Grand potential of free fermions on the stacked checkerboard lattice with two types of bond at T = 1

The infinite stacked checkerboard lattice has sites A and B in each cell (r₁,r₂,r₃). With a bare letter meaning cell 0, the bonds of type 1 are the translates of A–A(1,0,0), A–B, A–B(1,0,0), A–B(0,−1,0), A–B(1,−1,0) and B–B(0,1,0); those of type 2 are the translates of A–A(0,0,1) and B–B(0,0,1). Spinless fermions hop with the one-particle matrix h, whose elements are −1 on type 1 and −2 on type 2, at zero chemical potential. With Boltzmann's constant 1, bound W = −T ln 2 − Ω, where Ω is the grand potential per site.

Bounds are rounded outwards (lower ones down, upper ones up), and the gaps between them come from the printed numbers.

Over h's eigenvalues ε, Ω = ⟨ε⟩/2 − T⟨ln 2cosh(ε/2T)⟩. So W is the mean of g(x) = ln cosh((1/2)√x) over the spectrum of x = h². As a sum of T ln(1 + x/ν²) over Matsubara frequencies ν, g has derivatives of alternating sign. The largest absolute row sum of h is 10, so x ≤ 100.

Summing the squares in a row of hᵏ gives the diagonal of h²ᵏ.
h²: 2×2² + 6×1² = 14; h⁴: 14² + 14×4² + 8×2² + 14×1² = 466; h⁶: 2×60² + 4×38² + 2×37² + 29×12² + 4×8² + 32×6² + 8×5² + 2×4² + 10×2² + 14×1² = 21584.

For k = 0, 1, …, the moments mₖ = ⟨xᵏ⟩ begin 1, 14, 466, 21584, 1241426, 82906624, 6099307240, 477022887488. The means of (100 − x)xᵏ begin 86, 934, 25016, 916974, 41235976, 2191355160.

A Gauss, Radau or Lobatto rule replaces the spectrum by a few weighted nodes with the same moments up to order K, fixing none, one or both ends of x's range as nodes. The others are the roots of a polynomial that is orthogonal under the weight which vanishes at those ends. The rule integrates a Hermite interpolant of g, whose remainder has one sign, so rules with a node at 0 give lower bounds and the others upper bounds.
K = 1: Lobatto gives (43/50) g(0) + (7/50) g(100), so W ≥ 0.602.
   Gauss gives g(14), so W ≤ 1.202.
K = 2: Radau gives (135/233) g(0) + (98/233) g(233/7), so W ≥ 0.923.
   Radau gives 0.9648 g(467/43) + (135/3833) g(100) ≈ 0.956 + 0.152, so W ≤ 1.108.
K = 3: Lobatto gives 0.5113 g(0) + 0.4763 g(26.78) + 0.01243 g(100) ≈ 0 + 0.9050 + 0.0535, so W ≥ 0.958.
   Gauss, from the roots of 9x² − 502x + 2834, gives 0.8228 g(6.374) + 0.1772 g(49.40) ≈ 0.532 + 0.500, so W ≤ 1.032.
K = 4: Radau, from the roots of 4251x² − 366091x + 5631773, gives 0.4417 g(0) + 0.4974 g(20.05) + 0.06094 g(66.07) ≈ 0 + 0.774 + 0.205, so W ≥ 0.979.
   Radau, from the roots of 63951x² − 2774741x + 11532673, gives 0.73776 g(4.656) + 0.25558 g(38.73) + 0.0066587 g(100) ≈ 0.365 + 0.619 + 0.029, so W ≤ 1.013.
K = 5: Lobatto, from the roots of x² − 67.527x + 826.86, gives 0.3998 g(0) + 0.48286 g(16.068) + 0.11321 g(51.459) + 0.004154 g(100) ≈ 0 + 0.6418 + 0.3277 + 0.0179, so W ≥ 0.987.
   Gauss, from the roots of 497493x³ − 55239846x² + 1350525113x − 3903472258, gives 0.6543 g(3.330) + 0.3185 g(30.53) + 0.02719 g(77.18) ≈ 0.2413 + 0.6604 + 0.1006, so W ≤ 1.003.

Gaps are relative to the last row's midpoint, W ≈ 0.996, and some odd K are skipped.
K | W ≥ | W ≤ | gap/W
6 | 0.9927 | 0.9995 | 0.68%
7 | 0.9944 | 0.9978 | 0.34%
8 | 0.9954 | 0.9970 | 0.16%
10 | 0.99600 | 0.99639 | 0.039%
12 | 0.996153 | 0.996247 | 0.0094%
14 | 0.996184 | 0.996208 | 0.0024%
These rules and 14 exact moments took 0.3 s. The high-temperature series begins with about 1.7500 − 2.4271 + 7.4944 − 32.714 ≈ −25.90, with growing terms. At K = 8, knowing only x ≤ 200 gives W ≤ 0.9975, and having no ceiling W ≤ 0.9978, which multiply the gap by 1.3 and 1.5.

Now reverse the hopping's sign on the bond A–B and its translates.
h²: 2×2² + 6×1² = 14; h⁴: 14² + 14×4² + 2×2² + 14×1² = 442; h⁶: 2×60² + 2×35² + 2×34² + 2×32² + 16×12² + 2×8² + 28×6² + 2×4² + 6×2² + 22×1² = 17528.
The moments become 1, 14, 442, 17528, 775762, 36692744, …, first differing at m₂. With the same K for both models, it takes K = 8 to prove that this lowers Ω, by W ≥ 0.9980 against the old bound, W ≤ 0.9970.